54 particles with the Gaussian core exp(−4r²) in a periodic 3D cell

54 identical classical particles lie in a periodic cell of volume 54, which is the primitive cell of an fcc lattice. They and their images interact by v(r) = exp(−4r²). Enclose e₀, the least value of the energy per particle e.

Bounds are rounded outwards (lower ones down, upper ones up). Gaps come from the printed bounds.

The edges are 4.243, 4.243, 4.243, and the wave exp(2πik·x) with indices (n₁ n₂ n₃) has k² = q/36, where q = 3n₁² + 3n₂² + 3n₃² − 2n₁n₂ − 2n₁n₃ − 2n₂n₃. Take Ewald's split v = s + w with s = v and w = 0, as this Gaussian is narrow, and let a hat denote the Fourier transform. Then e = b + ½ Σ s(r) + ½ Σ m ŵ(k). The first sum is over a particle's partners and images, averaged over particles, and the second over k ≠ 0, with m = |Σ exp(2πik·x)|²/2916. The constant is b = [ŵ(0) − w(0)]/2 = 0. Both sums are nonnegative, so e₀ ≥ 0.

A Bravais lattice fits if its reciprocal basis has integer indices with determinant ±54. The best found are:
basis | q | first three r (partners) | ½ Σ s | e, at most
(1 −1 −3) (4 3 4) (2 4 0) | 35, 43, 44 | 1.033 (2), 1.054 (2), 1.119 (2) | 0.0435 | 0.0435
(0 3 3) (3 2 −1) (4 2 4) | 36, 40, 44 | 1 (2), 1.054 (2), 1.144 (2) | 0.04503 | 0.0451
(4 1 2) (1 3 4) (2 2 −2) | 35, 40, 44 | 1.033 (2), 1.054 (2), 1.077 (2) | 0.0455 | 0.0455
(1 −1 −3) (2 −1 3) (3 4 0) | 35, 40, 51 | 0.984 (2), 1.074 (2), 1.125 (2) | 0.04592 | 0.0460
The best of 304 numerical descents is lower by 0.0019. A particle's nearest partners average 11.1 at 1.03–1.23, 0.52 at 1.25–1.27, 0.3 at 1.29–1.31 and 0.44 at 1.36–1.38, and its verified energy gives e₀ ≤ 0.0416.

Following Delsarte and Yudin, move a function g(x) = Σ g_k cos(2πk·x)/54 from the first sum to the second. Both stay nonnegative if g lies below s summed over images and g_k ≥ −ŵ(k), and the bound rises by [g₀ − g(0)]/2. Linear programs find g, and Taylor bounds on boxes prove the inequality. Gaps are relative to the 0.0416 between b and the upper bound. The relaxed (dual) optimum can give an unused wave an impossible m ≤ −0.002, and the first with k² < 5.5 is named.
q up to | waves | lower bound | gap | violated | seconds
12 | 58 | 0.0062 | 85% | m(2 2 0) = −0.84 | 0.2
24 | 136 | 0.0223 | 46% | m(3 3 1) = −0.21 | 0.3
43 | 306 | 0.0356 | 14% | m(5 5 3) = −0.096 | 2.0
84 | 868 | 0.0364 | 13% | m(6 5 5) = −0.015 | 5.2
131 | 1590 | 0.0369 | 11% | m(8 5 3) = −0.041 | 30
172 | 2420 | 0.0370 | 11% | m(9 7 5) = −0.086 | 27
So 0.0370 ≤ e₀ ≤ 0.0416.

Some waves of the best certificate, with m averaged over those related by symmetry (uncertified; 0 means zero within the solvers' tolerance):
indices | number | q | k | g_k | m, relaxed | m, trial
(1 1 1) | 8 | 3 | 0.289 | 0.194 | 0 | 6×10⁻⁵
(1 1 0) | 6 | 4 | 0.333 | 0.176 | 0 | 4×10⁻⁵
(2 1 1) | 12 | 8 | 0.471 | 0.117 | 0 | 4×10⁻⁵
(3 3 2) | 24 | 24 | 0.816 | 0.0163 | 0 | 6×10⁻⁵
(3 3 1) | 24 | 27 | 0.866 | 0.0102 | 0 | 0.0011
(3 3 3) | 8 | 27 | 0.866 | 0.0102 | 0 | 0.0042
(4 2 2) | 12 | 32 | 0.943 | 0.0039 | 0 | 0.0068
(4 3 2) | 48 | 35 | 0.986 | 0.0021 | 0 | 0.0064
(3 3 0) | 6 | 36 | 1.000 | 0.0015 | 0 | 0.014
(4 3 3) | 24 | 36 | 1.000 | 0.0016 | 0 | 0.0073
(4 3 1) | 24 | 40 | 1.054 | 0.00037 | 0 | 0.0081
(4 4 3) | 24 | 43 | 1.093 | 0 | 0.075 | 0.054
(4 4 2) | 24 | 44 | 1.106 | 0 | 0.17 | 0.17
(4 4 4) | 8 | 48 | 1.155 | 0 | 0.24 | 0.23
(4 4 1) | 24 | 51 | 1.190 | 0 | 0.10 | 0.061
(5 3 3) | 24 | 51 | 1.190 | 0 | 0.10 | 0.063
(5 3 2) | 24 | 52 | 1.202 | 0 | 0.042 | 0.015
(5 4 3) | 48 | 56 | 1.247 | 0.00018 | 0 | 0.013
(5 4 2) | 48 | 59 | 1.280 | 0.00035 | 0 | 0.0069
(5 4 4) | 24 | 59 | 1.280 | 0.00024 | 0 | 0.0068
Over all waves, and from unrounded values, the trial's ½ Σ (ŵ + g_k) m is 47% of the gap, with 7% from (4 3 2), and its pairs' s − g is the rest.

The infinite fcc crystal has e = 0.0390. That lies within the enclosure, so no frustration is proved.